Spin conditions in density-matrix bounds: Mg₂⁻, (5e, 8o)

The bond length is set to 3.14 Å. H is the Coulomb Hamiltonian of 5 electrons in the 8 natural orbitals of a CASSCF/cc-pVTZ solution, averaged equally over ²B₂u and ⁴Au, with 10 inner orbitals (3 ag, 1 b₂g, 1 b₃g, 3 b₁u, 1 b₂u, 1 b₃u) kept full. This finite model is defined by its integrals in double precision, and its lower bounds say nothing about the continuum.

Orbitals (D2h labels; main atomic weights):
1 (ag): σ; Mg 3s 99%
2 (b₁u): σ*; Mg 3s 92%
3 (b₂u): π; Mg 3p 95%
4 (b₃u): π; Mg 3p 98%
5 (ag): σ; Mg 3p 98%
6 (b₂g), 7 (b₃g): π*; Mg 3p 100%
8 (b₁u): σ*; Mg 3p 92%

The determinant Φ with occupations |22100000⟩ and unpaired spins up lies at −399.2029 hartree. E is H's lowest doublet eigenvalue, in millihartree (mEh) from there, and −E will be called the correlation energy. How much does each way of imposing the spin tighten the lower bound, and can the bounds order the doublet and the quartet of this H?

Energy bounds are rounded outwards (lower ones down, upper ones up). The gaps and percentages that follow come from the printed numbers.

⟨H⟩ is linear in the one- and two-electron density matrices (the moments), so its minimum under conditions that every state obeys is a lower bound, here certified in interval arithmetic. The minimizing moments are called the optimum. With annihilators a, occupations n = a†a and their total N, ⟨B†B⟩ ≥ 0 for any linear combination B of monomials aa (D), a†a† (Q) or a†a (G). For aaa (T1) or a†aa (T2), the three-electron terms cancel in ⟨B†B + BB†⟩ ≥ 0. T2′ is ⟨B†B + CC†⟩ ≥ 0, where C is of type a†aa and B adds single annihilators to it.

Full CI (126 ²B₂u functions) gives a state Ψ with the leading weights |22100000⟩ 0.859, |20102000⟩ 0.024, |11110100⟩ 0.023, |21001010⟩ 0.021, |11101001⟩ 0.012, |11200010⟩ 0.0087 and occupations 1.908, 1.827, 0.985, 0.058, 0.104, 0.044, 0.053, 0.021. Another doublet lies only about 5.2 mEh higher, so an optimum may resemble a mixture of states more than Ψ. Ψ proves E ≤ −52.249 and is numerically exact, so a lower bound's gap to that is its own slack. The lowest quartet (⁴Au, led by |21110000⟩ 0.844, |12100100⟩ 0.039) is at most −12.127 and the lowest sextet (⁶Au, led by |11111000⟩ 0.956, |11001110⟩ 0.024) is at most 59.3.

With only ⟨X(N − 5)⟩ = 0, for X = 1 or a†a, every spin is admitted. ⟨X(S_z − 1/2)⟩ = 0 admits every S ≥ 1/2. ⟨S²⟩ = 3/4 can also be put on spin-averaged moments. One can also fix ⟨S²⟩ together with any S_z of the doublet. In the top component, S_z = 1/2, which is Ψ's and has 3 ↑ and 2 ↓ electrons, ⟨S₋S₊⟩ = 3/4 − 1/2×3/2 = 0, so ⟨XS₊⟩ = 0 as well.

Lower bounds on E, with gaps over the correlation energy:
imposed | moments | DQG | DQG+T1 | DQG+T1+T2′ | seconds | ⟨S²⟩ at DQG
no spin | 202 | −73.5 (41%) | −70.33 (35%) | −55.14 (5.5%) | 0.06/0.1/0.6 | 0.88
S², averaged | 202 | −73.3 (40%) | −69.97 (34%) | −54.58 (4.5%) | 0.06/0.2/0.8 | 0.75
S_z = 1/2 alone | 480 | −66.86 (28%) | −64.05 (23%) | −53.648 (2.7%) | 0.2/0.3/2.7 | 0.96
S², S_z = 1/2, S₊ | 480 | −65.78 (26%) | −62.96 (20%) | −53.165 (1.8%) | 0.2/0.4/3.1 | 0.75

The top component closes 36% of the averaged DQG gap.

With S_z = 1/2 alone, the DQG optimum breaks ⟨XS₊⟩ = 0 for X = a†₃↓a₃↑.
term of XS₊ | Ψ | that optimum
a†₁↑a†₃↓a₃↑a₁↓ | 0.000 | 0.003
a†₂↑a†₃↓a₃↑a₂↓ | −0.002 | 0.005
n₃↓ − n₃↑n₃↓ | 0.001 | 0.040
a†₃↓a†₄↑a₄↓a₃↑ | 0.000 | 0.028
a†₃↓a†₅↑a₅↓a₃↑ | 0.000 | 0.014
a†₃↓a†₆↑a₆↓a₃↑ | 0.000 | −0.001
a†₃↓a†₇↑a₇↓a₃↑ | 0.000 | −0.003
a†₃↓a†₈↑a₈↓a₃↑ | 0.000 | 0.000
sum | −0.001 (0 before rounding) | 0.086

Even in the top component, the DQG optimum violates T1, for example on orbitals 1 [σ] and 3, 4 [π]. Take B₁ = a₃↑a₁↓a₁↑ and B₂ = a₄↓a₄↑a₃↑ (braces are anticommutators).
rounded mean of | Ψ | DQG
{B₁†, B₁} = n₁↑n₁↓n₃↑ + (1−n₁↑)(1−n₁↓)(1−n₃↑) = 1 − n₁↑ − n₁↓ − n₃↑ + n₁↑n₁↓ + n₁↑n₃↑ + n₁↓n₃↑ | 0.908 | 0.744
{B₂†, B₂} = n₃↑n₄↑n₄↓ + (1−n₃↑)(1−n₄↑)(1−n₄↓) | 0.042 | 0.009
{B₁†, B₂} = [n₃↑ + (1−n₃↑)]a†₁↑a†₁↓a₄↓a₄↑ = a†₁↑a†₁↓a₄↓a₄↑ | −0.088 | −0.100
In the last column the cross term's size exceeds the Cauchy–Schwarz limit √(0.744×0.009) = 0.082. For B = B₁ + 6B₂, ⟨B†B + BB†⟩ = 0.744 + 36×0.009 − 12×0.100 = −0.132, against 1.364 in Ψ. Alone, this 2×2 block gains next to nothing.

There too, the DQG optimum violates T2, for example on orbitals 1 [σ] and 2 [σ*]. For B = a†₁↓a₂↑a₁↑, {B†, B} = n₁↑(1−n₁↓)n₂↑ + (1−n₁↑)n₁↓(1−n₂↑) = n₁↓ − n₁↑n₁↓ + n₁↑n₂↑ − n₁↓n₂↑ has the mean 0.005 in Ψ, but −0.012 in that optimum. Alone, this inequality gives E ≥ −65.69, closing 0.7% of the gap.

With averaged moments, the DQG optimum violates T1, for example on orbitals 1 [σ], 2 [σ*], 4 [π], 5 [σ] and 6 [π*]. Take B₁ = a₆↓a₅↑a₂↑, B₂ = a₅↑a₄↓a₁↑ and B₃ = a₅↓a₄↑a₁↑, with {B₁†, B₃} = 0.
rounded mean of | averaged Ψ | DQG
{B₁†, B₁} = n₂↑n₅↑n₆↓ + (1−n₂↑)(1−n₅↑)(1−n₆↓) = 1 − n₂↑ − n₅↑ − n₆↓ + n₂↑n₅↑ + n₂↑n₆↓ + n₅↑n₆↓ | 0.0348 | 0.0307
{B₂†, B₂} = n₁↑n₄↓n₅↑ + (1−n₁↑)(1−n₄↓)(1−n₅↑) | 0.0178 | 0.0153
{B₃†, B₃} = n₁↑n₄↑n₅↓ + (1−n₁↑)(1−n₄↑)(1−n₅↓) | 0.0198 | 0.0130
{B₁†, B₂} = −[n₅↑ + (1−n₅↑)]a†₂↑a†₆↓a₄↓a₁↑ = −a†₂↑a†₆↓a₄↓a₁↑ | −0.0109 | −0.0203
{B₂†, B₃} = [n₁↑ + (1−n₁↑)]a†₄↓a†₅↑a₅↓a₄↑ = a†₄↓a†₅↑a₅↓a₄↑ | 0.0000 | 0.0097
For B = B₁ + 2B₂ − B₃, the last column gives ⟨B†B + BB†⟩ = 0.0307 + 4×0.0153 + 0.0130 − 4×0.0203 − 4×0.0097 = −0.0151, against 0.0822 in the averaged Ψ.

The quartet is bounded with averaged moments and ⟨S²⟩ = 15/4. With the top component's bounds and the two trial energies, that encloses its height above the doublet.
conditions | quartet ≥ | at least | at most
DQG | −38.7 | −38.7 − (−52.249) = 13.549 | −12.127 − (−65.78) = 53.653
DQG+T1 | −34.4 | −34.4 − (−52.249) = 17.849 | −12.127 − (−62.96) = 50.833
DQG+T1+T2′ | −23.94 | −23.94 − (−52.249) = 28.309 | −12.127 − (−53.165) = 41.038
DQG proves that the doublet is the lower of the two in these orbitals, and the last rung pins the splitting to a width of 12.729, or 32% of the trial energies' difference.